Which orbitals give the best lower bound from a few operators: 6 electrons in 5 orbitals of the molecule FC=C=[SiH2]

The molecule C₂H₃FSi (SMILES FC=C=[SiH2], with its heavy atoms numbered from the left). Its heavy atoms lie in the xy plane. Bond lengths in Å: C2–C3 1.31; C3–Si 1.75. We keep 6 electrons in 5 localized RHF/6-31G orbitals, and freeze the other 32. Filled in the mean field: 1 = pz(F), 2 = πz(C2–C3), 3 = π(C3–Si). Empty: 4 = π*(C3–Si), 5 = πz*(C2–C3).

Let a_p and b_p remove an up and a down electron from orbital p, and E_pq = a_p†a_q + b_p†b_q. Then H = Σ h_pq E_pq + ½ Σ (pq|rs) (E_pq E_rs − δ_qr E_ps) is defined by these rounded integrals, with h_pq = h_qp and (pq|rs) = (qp|rs) = (rs|pq). Any others are set to zero. That can drop small repulsion integrals, apart from their mean field, which we add to h. With that and the rounding, this H is only a model of the active space. Energies are in millihartree.
h11 = −2445, h22 = −2064, h33 = −1799, h44 = −1451, h55 = −1805, h12 = −63, h15 = 31, h25 = 15, h34 = −325
(11|11) = 878, (11|22) = 269, (11|33) = 198, (11|44) = 178, (11|55) = 307, (22|22) = 453, (22|33) = 338, (22|44) = 299, (22|55) = 468, (33|33) = 387, (33|44) = 360, (33|55) = 345, (44|44) = 367, (44|55) = 306, (55|55) = 507
(12|12) = 4, (15|15) = 25, (23|23) = 12, (24|24) = 7, (25|25) = 140, (34|34) = 114, (35|35) = 12, (45|45) = 8
(11|12) = 5, (11|15) = −106, (11|25) = 63, (11|34) = 28, (22|15) = 28, (22|25) = −4, (22|34) = 101, (33|12) = −11, (33|15) = 21, (33|25) = −73, (33|34) = 75, (44|12) = −10, (44|15) = 18, (44|25) = −69, (44|34) = 35, (55|12) = 2, (55|15) = 27, (55|25) = 8, (55|34) = 109
(12|25) = 21, (12|34) = −5, (13|35) = 2, (15|25) = −7, (15|34) = 11, (23|24) = 8, (23|35) = −9, (23|45) = −8, (24|35) = −7, (24|45) = −7, (25|34) = −35, (35|45) = 9

E₀ is the lowest energy of this finite-basis H for 6 electrons with total spin 0. ⟨H⟩ is linear in the moments γ_pq = ⟨E_pq⟩ and Γ(pq|rs) = ⟨E_pq E_rs⟩ − δ_qr γ_ps, the spin-free one- and two-electron reduced density matrices (RDMs). As H is real, we can take the state to be real, with γ_pq = γ_qp and Γ(pq|rs) = Γ(rs|pq) = Γ(qp|sr). Minimizing ⟨H⟩ over all values of the moments that meet a chosen set of necessary conditions is a semidefinite program, and gives a lower bound (the variational 2-RDM method, or bootstrap).

Our operators are the excitations E_pq, the triplet excitations M_pq = √6 b_p†a_q, the singlet pairs S_pq = b_q a_p + b_p a_q, the triplet pairs T_pq = √6 a_q a_p, the hole pairs S† and T†, and c_p = √2 a_p and c†. The square roots only clear fractions. Averaging a state over all directions of its spin leaves γ and Γ unchanged, so we always do so, for trial states too. Then γ and Γ determine the averages of our operators' products. Normal ordering gives
⟨M_pq†M_rs⟩ = 3δ_pr γ_qs − Γ(qp|rs) − 2Γ(qs|rp)
⟨S_pq†S_rs⟩ = Γ(pr|qs) + Γ(ps|qr)

The N-representability conditions that we impose are:
- Sum rules, two for the number of electrons and one for the total spin: Σ γ_pp = 6, Σ_r Γ(pq|rr) = 5γ_pq and Σ_r Γ(pr|rq) = −γ_pq.
- Box bounds: 0 ≤ γ_pp ≤ 2, 0 ≤ Γ(pp|qq) ≤ 4, and any other γ is within ±1 and Γ within ±2.
- ⟨A†A⟩ ≥ 0 for each single operator A above.
- The square O†O has ⟨O†O⟩ ≥ 0 for every real combination O of the operators in a chosen basis, so that their moment matrix ⟨A†B⟩ is positive semidefinite. It has a block for each type of operator, and the constant 1 counts as type E. Complete blocks give the P (S, T), Q (S†, T†) and G (E, M) conditions.

This H is small enough to diagonalize, so we do that first. To make a trial state, we take the main kets of the exact lowest state, and optimize and round their amplitudes. This trial state, which we don't normalize, gives an upper bound. In its kets, pq creates the singlet pair a_p†b_q† + a_q†b_p†, and pp creates a_p†b_p†.
ψ = 200|11 22 33⟩ − 47|11 22 44⟩ − 38|11 33 55⟩ + 10|11 44 55⟩ − 5|11 22 34⟩ − 5|11 23 45⟩ − 4|12 33 55⟩ − 3|22 33 55⟩ + 2|11 25 34⟩ − 2|15 22 34⟩ + |12 44 55⟩
Its energy is U ≈ −7768.128, and its correlation energy, counted from its first ket, is 58. The orbitals hold 2.00, 1.93, 1.89, 0.11 and 0.08 electrons, each rounded separately. By the gap we mean U minus the lower bound, and by a gain or loss a rise or fall of the lower bound. We also solve with complete blocks beforehand, and use that bound and E₀ to judge our progress and decide when to stop.

We start with these operators in the basis:
Complete blocks: S†, T†
The bound is then −7883.4.

A complete block is the same condition in any orbitals, but a few operators are not, and nor are the box bounds. We add up to 12 operators in these orbitals, and then start again in atom-centred orbitals that span the same space. To set that budget, we made a first run in each set of orbitals, not shown here. Each could go past 8 operators while its gap was still large, but had to stop once it had 20 or more. They added 12 and 14 respectively. We took the smallest number, but at least 8. At each step we look for single operators or small groups that would rule out the current minimizer, and shortlist them, mainly by cheap estimates that use ψ. We try each candidate by solving again, and keep the one that raises the bound most per operator. Those that we show or work through are picked afterwards: the winner, and a sample that favours large gains and violations. Choices are made before rounding, and ties or very near ties are broken arbitrarily. Gains, losses and computed bounds follow from the rounded gaps, so a very small gain or loss shows as zero. Moments, matrix entries, weights and other diagnostics are each rounded from unrounded values, so they can disagree in the last digits, or show as zero when small. Numbers are computed in floating point unless they are called proved. Proved bounds are rounded outwards, and the windows between them come from the printed numbers, as do percentages. By the minimizer we mean the optimal moments, taken near their analytic centre if they aren't unique.

The dual solution is a certificate: it writes ⟨H⟩ as the bound plus nonnegative terms, such as weighted squares. A term's slack is its value in ψ, so the slacks add up to the gap and show where the bound, or ψ, falls short. In a tight certificate, an operator's square can therefore have a large weight only if the operator nearly annihilates ψ. A certificate's split into squares isn't unique, so squares that we quote in different places can come from different splits. If a square averages to −v at the minimizer, forcing it up to zero should raise the bound by about kv²/2, where k is its stiffness. A new operator often gains more than that, since it allows other squares too. One extra solve gives the stiffness of every square: 1/k = gᵀ(∇²Φ)⁻¹g, where g is the gradient of that average with respect to the independent moments, and Φ = −μ Σ log det is the interior-point solver's barrier, summed over the blocks and scalar inequalities, at the central path's point with μ = gap/200.

Step 1. The gap is 115.3. We try 22 candidates, and show 11.
Slack in each block or other part of the certificate, leaving out any that rounds to zero: single operators 9, S† 73, T† 33.
(a) The minimizer has Γ(45|45) = −1.67 (0.00 in ψ; coefficient 8 in ⟨H⟩, counting every term with this moment), γ44 = 0.21, γ55 = 0.19, Γ(44|55) = 0.32 and Γ(45|54) = −0.09. For O = M45 − M54,
⟨O†O⟩ = [3γ55 − 2Γ(44|55) − Γ(45|54)] + [3γ44 − 2Γ(44|55) − Γ(45|54)] + 6Γ(45|45) = 0.02 + 0.08 − 10.02 = −9.92, against 0.5 in ψ.
Adding M45 and M54 would give the enlarged matrix the lowest eigenvalue −5.0, whose eigenvector's square has stiffness 3.6, which suggests a gain of 45. They gain 8.8.
(b) The minimizer has Γ(34|55) = −0.31 (0.00 in ψ; coefficient 218 in ⟨H⟩), Γ(35|54) = −0.19 (0.00 in ψ; coefficient 18 in ⟨H⟩), Γ(33|55) = 0.16 and Γ(35|53) = 0.01. For O = M45 − 0.9 M35,
⟨O†O⟩ = [3γ55 − 2Γ(44|55) − Γ(45|54)] + 0.81[3γ55 − 2Γ(33|55) − Γ(35|53)] + 1.8[2Γ(34|55) + Γ(35|54)] = 0.02 + 0.19 − 1.46 = −1.25, against 0.22 in ψ.
Adding M35 and M45 would give eigenvalue −0.71 and stiffness 51, so we expect 13. They gain 17.1.
(c) The minimizer has Γ(44|44) = 0.07 and Γ(55|55) = 0.07. For O = S44 + S55,
⟨O†O⟩ = 2Γ(44|44) + 2Γ(55|55) + 4Γ(45|45) = 0.14 + 0.14 − 6.68 = −6.40, against 0.35 in ψ.
Adding S44 and S55 would give eigenvalue −3.2 and stiffness 8.1, so we expect 41. They gain 8.4.
Gains from other candidates: E45 and E54 → 8.1; M24 and M45 → 4.4; M24 and M54 → 9.9; M25, M34 and M44 → 15.9; S24 and S45 → 9.4; S25 and S55 → 15.4; S34 and S44 → 14.0; S35 and S45 → 9.1.
We keep M35 and M45. The new certificate has M45 in the square of M45 − 0.53 M35, with weight 31, and its cross terms with M45 supply 67 of the coefficient 218 of Γ(34|55) in ⟨H⟩.

Step 2. The gap is 98.2. We try 22 candidates, and show 6.
The off-diagonal moments that lower the minimizer's energy most, relative to ψ, are Γ(25|34) = 0.82 (0.09 in ψ; coefficient −70 in ⟨H⟩), Γ(22|34) = −0.22 (−0.07 in ψ; coefficient 202 in ⟨H⟩), Γ(11|25) = −0.25 (0.00 in ψ; coefficient 126 in ⟨H⟩) and Γ(33|34) = −0.24 (−0.05 in ψ; coefficient 150 in ⟨H⟩).
add | lowest eigenvector of the enlarged matrix | eigenvalue −v | eigenvector's square in ψ | k | kv²/2 | gain
E45, E54 | 0.7 E45 + 0.7 E54 | −1.7 | 0.09 | 24 | 35 | 8.5
M25, M44 | 0.7 M44 + 0.7 M25 | −0.34 | 0.11 | 130 | 7.5 | 6.0
M25, M52, M55 | 0.7 M55 − 0.7 M25 + 0.1 M52 | −0.78 | 0.008 | 60 | 18 | 15.8
M53 | 0.7 M35 − 0.6 M45 + 0.3 M53 | −0.51 | 0.58 | 40 | 5.2 | 7.4
M54 | 0.7 M45 − 0.7 M54 + 0.08 M35 | −5.0 | 0.25 | 3.5 | 44 | 8.9
S44, S55 | 0.7 S44 + 0.7 S55 | −3.2 | 0.18 | 8.0 | 41 | 8.5
We keep M54, which moves an electron from π*(C3–Si) to πz*(C2–C3) and flips its spin.

Step 3. The gap is 89.3. We try 22 candidates, and show 6.
add | eigenvector | −v | in ψ | k | kv²/2 | gain
E25, E34, E43, E52 | 0.6 E25 − 0.6 E34 + 0.4 E52 − 0.4 E43 | −0.71 | 0.16 | 150 | 38 | 28.4
E25, E34, E52 | 0.7 E34 − 0.5 E25 − 0.4 E52 | −0.38 | 0.25 | 320 | 23 | 17.9
M24 | 0.7 M54 + 0.6 M24 − 0.1 M35 + … | −0.45 | 0.19 | 36 | 3.6 | 4.9
M25, M52, M55 | 0.7 M25 − 0.7 M55 − 0.2 M52 | −0.71 | 0.010 | 64 | 16 | 14.5
S22, S25, S55 | 0.7 S25 + 0.7 S55 + 0.2 S22 | −0.67 | 0.038 | 78 | 18 | 12.4
S25, S55 | 0.8 S25 + 0.6 S55 | −0.46 | 0.057 | 86 | 9.1 | 10.3
We keep E25, E34, E43 and E52. The new certificate has E52 in the square of E34 − 0.78 E25 − 0.38 E52 + 0.36 E43, with weight 32, and its cross terms with E52 supply −25 of the coefficient −70 of Γ(25|34) in ⟨H⟩.

In tables, O combines the new operators, and perhaps some already in the basis, so that its square has a negative average at the minimizer.

Steps 4 to 7, showing only what we keep:
step | gap | add | O | ⟨O†O⟩ | in ψ | gain
4 | 60.9 | E55 | E25 + 0.8 E55 + 0.5 E52 | −0.68 | 0.28 | 26.5
5 | 34.4 | E44 | E34 − 0.8 E44 + 0.4 E43 | −0.40 | 0.19 | 11.6
6 | 22.76 | E22, E33 | E44 − E55 − 0.6 E22 + 0.6 E33 | −0.23 | 0.056 | 11.09
7 | 11.67 | E15 | E15 + 0.6 E34 + 0.2 E43 | −0.050 | 0.0092 | 2.16

With 12 operators added, the bound is −7777.64 and the gap is 9.51.

The sum-of-squares certificate for the conditions that we chose, rounded to rational numbers and verified in exact arithmetic, proves E₀ ≥ −7777.64. These are some of its main squares:
weight | operator | slack
162 | E25 + 0.27 E55 + 0.22 E52 − 0.2 E33 + … | 0.8
105 | E34 − 0.44 E44 + 0.35 E55 + 0.28 E22 + … | 1.0
79 | S22† + 0.22 S55† + 0.07 S15† + 0.05 S34† + … | 0.3
To see why E25 and E52 go together, note that E25|11 33 55⟩ = E52|11 22 33⟩. These kets have amplitudes −38 and 200 in ψ, so they cancel in E25 + 0.19 E52. Its square averages to 0.0047 in ψ, against 0.075 for E25 alone.
The sum E22 + E55 counts the electrons in πz(C2–C3) and πz*(C2–C3) together, and that number fluctuates much less than its parts: its variance is 0.0020 in ψ, against 0.14 for E55 alone.
Note that S22†|11 33 55⟩ = S55†|11 22 33⟩. These kets have amplitudes −38 and 200 in ψ, so they cancel in S22† + 0.19 S55†. Its square averages to 0.0003 in ψ, against 0.14 for S22† alone.

With the trial state, we have proved −7777.64 ≤ E₀ ≤ −7768.12, a window of 9.52, or 16% of ψ's correlation energy. Our earlier diagonalization gave E₀ ≈ −7768.41, so the lower bound is off by 9.23 and the upper by 0.29.

Now take atom-centred orbitals. In terms of the first set of orbitals χ, they are:
1 = pz(F) ≈ 0.99χ1 − 0.16χ5
2 = pz(C2) ≈ 0.12χ1 + 0.69χ2 + 0.71χ5
3 = pz(C3) ≈ −0.11χ1 + 0.72χ2 − 0.68χ5
4 = p(C3) ≈ 0.78χ3 + 0.63χ4
5 = p(Si) ≈ 0.63χ3 − 0.78χ4
The integrals are rounded afresh, so E₀ may change a little:
h11 = −2438, h22 = −1929, h33 = −1950, h44 = −1978, h55 = −1272, h12 = −97, h23 = −123, h45 = −100
(11|11) = 917, (11|22) = 338, (11|33) = 211, (11|44) = 213, (11|55) = 157, (22|22) = 626, (22|33) = 335, (22|44) = 325, (22|55) = 179, (33|33) = 615, (33|44) = 537, (33|55) = 253, (44|44) = 595, (44|55) = 251, (55|55) = 377
(12|12) = 3, (23|23) = 6, (24|24) = 3, (34|34) = 34, (45|45) = 5
(11|12) = −11, (11|13) = 7, (11|23) = −7, (11|45) = 4, (22|12) = −3, (22|23) = −15, (22|45) = 2, (33|12) = −4, (33|13) = 5, (33|23) = −15, (33|45) = −9, (44|12) = −3, (44|13) = 4, (44|23) = −14, (44|45) = −11, (55|23) = −2, (55|45) = −3

As before, we first diagonalize H, solve with complete blocks, and make a trial state:
ψ = 100|11 23 45⟩ + 77|11 23 44⟩ + 70|11 33 45⟩ + 59|11 22 45⟩ + 56|11 22 44⟩ + 50|11 33 44⟩ + 43|11 23 55⟩ + 37|11 33 55⟩ + 22|11 22 55⟩ − 22|13 22 45⟩ + 17|12 33 45⟩ − 15|13 22 44⟩ + 11|12 33 44⟩ + 10|12 33 55⟩ − 10|13 22 55⟩ + 8|11 25 34⟩ − 2|15 22 34⟩ + 2|22 33 45⟩
Its energy is U ≈ −7769.131, and its correlation energy, counted from the determinant of its most occupied natural orbitals, is 58. The orbitals hold 1.95, 0.99, 1.06, 1.15 and 0.85 electrons.

With the same starting basis, the bound is −7932.5.

Step 1. The gap is 163.4. We try 22 candidates, and show 9.
Terms with most slack, taking at most one from each block: the square of S22† − 0.48 S13† − 0.37 S12† + 0.13 S55† + … with weight 55 has 33; the square of M35 with weight 19 has 21; the square of M42 with weight 14 has 17.
Off the diagonal, the energy is lowered most by γ12 = 0.30 (0.22 in ψ; coefficient −194 in ⟨H⟩), γ45 = 0.94 (0.88 in ψ; coefficient −200 in ⟨H⟩) and Γ(22|23) = 0.83 (0.43 in ψ; coefficient −30 in ⟨H⟩).
add | eigenvector | −v | in ψ | k | kv²/2 | gain
E22, E23, E44 | 0.8 E22 − 0.5 E23 − 0.4 E44 | −0.95 | 0.12 | 270 | 122 | 70.8
E23, E54, E55 | 0.7 E54 − 0.6 E55 − 0.4 E23 | −1.0 | 0.41 | 180 | 90 | 42.0
M24, M25 | 0.7 M24 − 0.7 M25 | −2.2 | 0.18 | 34 | 82 | 45.0
M24, M25, M35 | 0.7 M24 − 0.5 M25 + 0.5 M35 | −2.8 | 0.28 | 21 | 82 | 49.1
M52, M53 | 0.7 M53 − 0.7 M52 | −2.1 | 0.20 | 44 | 97 | 58.3
S12, S22, S23 | 0.8 S22 − 0.6 S23 − 0.2 S12 | −1.5 | 0.03 | 110 | 124 | 76.7
S22, S23 | 0.8 S22 − 0.6 S23 | −1.4 | 0.08 | 110 | 108 | 66.3
S22, S23, S33 | 0.7 S23 − 0.6 S22 − 0.4 S33 | −1.8 | 0.01 | 59 | 96 | 71.9
S44, S45, S55 | 0.7 S45 − 0.6 S55 − 0.4 S44 | −1.9 | 0.01 | 46 | 83 | 64.6
We keep S22 and S23. Note that S22|11 22 45⟩ = S23|11 23 45⟩. These kets have amplitudes 59 and 100 in ψ, so they cancel in S22 − 0.59 S23. Its square averages to 0.087 in ψ, against 0.64 for S22 alone. The new certificate has S23 in the square of S22 − 0.61 S23, with weight 51.

Step 2. The gap is 97.1. We try 22 candidates, and show 7.
Slack by part: box bounds 5, single operators 6, S 4, S† 44, T† 38.
Terms with most slack: the square of T25† + 0.52 T35† + 0.48 T34† + 0.36 T24† + … with weight 32 has 22; the square of S33† + 0.72 S22† − 0.7 S12† − 0.64 S13† + … with weight 27 has 20.
(a) The minimizer has Γ(24|34) = 0.37 (0.00 in ψ; coefficient 0 in ⟨H⟩), Γ(24|24) = −0.20 (0.00 in ψ; coefficient 3 in ⟨H⟩), Γ(22|22) = 0.26, Γ(22|23) = 0.43, Γ(22|33) = 0.84, Γ(23|32) = 0.56 and Γ(44|44) = 0.51. For O = S22 − 0.8 S23 + 0.7 S44,
⟨O†O⟩ = 2Γ(22|22) + 0.64[Γ(22|33) + Γ(23|32)] + 0.98Γ(44|44) − 3.2Γ(22|23) + 2.8Γ(24|24) − 2.24Γ(24|34) = 0.52 + 0.90 + 0.50 − 1.38 − 0.56 − 0.83 = −0.85, against 0.56 in ψ.
Adding S44 would give eigenvalue −0.39 and stiffness 49, so we expect 3.7. It gains 3.7.
(b) The minimizer has Γ(12|22) = 0.28 (0.14 in ψ; coefficient −6 in ⟨H⟩), Γ(11|22) = 1.85, Γ(12|21) = −0.92, Γ(12|23) = 0.29 and Γ(13|22) = −0.38. For O = S22 − 0.5 S12 − 0.5 S23,
⟨O†O⟩ = 2Γ(22|22) + 0.25[Γ(11|22) + Γ(12|21)] + 0.25[Γ(22|33) + Γ(23|32)] − 2Γ(12|22) − 2Γ(22|23) + 0.5[Γ(12|23) + Γ(13|22)] = 0.52 + 0.23 + 0.35 − 0.56 − 0.86 − 0.05 = −0.37, against 0.086 in ψ.
Adding S12 would give eigenvalue −0.23 and stiffness 320, so we expect 8.5. It gains 10.4.
(c) The minimizer has Γ(45|55) = 0.49 (0.32 in ψ; coefficient −6 in ⟨H⟩), Γ(55|55) = 0 (0.15 in ψ), Γ(44|55) = 0.77 and Γ(45|54) = 0.55. For O = S55 − 0.5 S45,
⟨O†O⟩ = 2Γ(55|55) + 0.25[Γ(44|55) + Γ(45|54)] − 2Γ(45|55) = 0.00 + 0.33 − 0.98 = −0.65, against 0.006 in ψ.
Adding S45 and S55 would give eigenvalue −1.7 and stiffness 11, so we expect 16. They gain 20.0, and separately they gain 3.6 and 3.4.
Gains from other candidates: E33 and E55 → 17.9; M52 and M53 → 6.8; S33 → 5.6; S45 → 3.6.
We keep S12, which takes a singlet pair from pz(F) and pz(C2).

Step 3. The gap is 86.7. We try 22 candidates, and show 10.
Off the diagonal, the energy is lowered most by Γ(34|34) = −0.16 (0.00 in ψ; coefficient 34 in ⟨H⟩) and γ12 = 0.237 (0.223 in ψ; coefficient −194 in ⟨H⟩).
add | eigenvector | −v | in ψ | k | kv²/2 | gain
E33, E55 | 0.7 E55 − 0.7 E33 | −0.50 | 0.28 | 160 | 20 | 16.9
M24, M25, M53 | 0.7 M53 − 0.6 M24 + 0.4 M25 | −2.1 | 0.95 | 6.6 | 15 | 4.1
M24, M52, M53 | 0.7 M53 − 0.6 M24 − 0.4 M52 | −2.3 | 0.76 | 7.2 | 19 | 9.7
M35, M42 | 0.8 M35 − 0.7 M42 | −1.5 | 1.1 | 8.4 | 9.5 | 3.5
M52, M53 | 0.8 M53 − 0.5 M52 | −0.61 | 0.32 | 33 | 6.1 | 4.4
S44 | 0.7 S22 + 0.5 S44 − 0.5 S23 − 0.2 S12 | −0.48 | 0.24 | 50 | 5.8 | 4.7
S44, S45 | 0.5 S45 − 0.5 S22 + 0.5 S23 − 0.4 S44 + … | −1.5 | 0.09 | 12 | 14 | 4.7
S45 | 0.6 S22 − 0.5 S45 − 0.5 S23 − 0.2 S12 | −0.93 | 0.45 | 18 | 7.8 | 4.5
S45, S55 | 0.6 S55 − 0.5 S45 − 0.5 S23 + 0.4 S22 + … | −1.8 | 0.12 | 13 | 21 | 19.3
S55 | 0.7 S55 + 0.5 S22 − 0.4 S23 − 0.1 S12 | −0.79 | 0.17 | 34 | 11 | 4.3
We keep S45 and S55. Note that S55|11 23 55⟩ = S45|11 23 45⟩. These kets have amplitudes 43 and 100 in ψ, so they cancel in S55 − 0.43 S45. Its square averages to 0.0041 in ψ, against 0.29 for S55 alone. The new certificate has S45 in the square of S55 − 0.34 S45 + 0.05 S22 − 0.03 S23 + …, with weight 43.

Steps 4 to 8, showing only what we keep:
step | gap | add | O | ⟨O†O⟩ | in ψ | gain
4 | 67.4 | E33, E45, E55 | E33 − 0.9 E55 − 0.4 E45 | −0.70 | 0.31 | 14.9
5 | 52.5 | E44 | E55 − 0.8 E44 − 0.7 E33 + 0.7 E45 | −0.70 | 0.32 | 14.2
6 | 38.3 | E54 | E55 − 0.7 E44 − 0.5 E54 + 0.4 E45 | −0.12 | 0.051 | 12.1
7 | 26.23 | E32 | E33 − 0.6 E32 − 0.3 E55 | −0.24 | 0.15 | 6.89
8 | 19.34 | S33 | S33 + 0.7 S55 − 0.6 S23 − 0.4 S45 | −0.26 | 0.072 | 1.99

With 12 operators added, the bound is −7786.48 and the gap is 17.35.

The sum-of-squares certificate for the conditions that we chose, rounded to rational numbers and verified in exact arithmetic, proves E₀ ≥ −7786.48. These are some of its main squares:
weight | operator | slack
82 | E55 − 0.61 E44 + 0.58 E45 − 0.47 E33 + … | 1.6
82 | S22† + 0.77 S23† + 0.23 S33† − 0.07 S13† + … | 1.0
68 | S22 − 0.43 S23 − 0.34 S12 − 0.24 S33 + … | 1.3
The operator E44 − 1.2 E45 takes an electron from the antibonding combination of p(C3) and p(Si), φ4 − 1.2φ5 (where φ_p is orbital p), which holds only 0.11 electrons. So its square averages to only 0.38 in ψ, against 1.6 for E44 alone.

With the trial state, we have proved −7786.48 ≤ E₀ ≤ −7769.13, a window of 17.35, or 30% of ψ's correlation energy. Our earlier diagonalization gave E₀ ≈ −7769.34, so the lower bound is off by 17.14 and the upper by 0.21.

Each set of orbitals has its own trial state, and complete blocks would leave them gaps of 2.201 and 2.102. So to compare them, we give how far each gap is above that:
operators added, at most | localized orbitals | atom-centred orbitals
0 | 113.1 | 161.3
2 | 96.0 | 95.0
5 | 87.1 | 65.3
7 | 58.7 | 65.3
10 | 20.56 | 24.13
12 | 7.31 | 15.25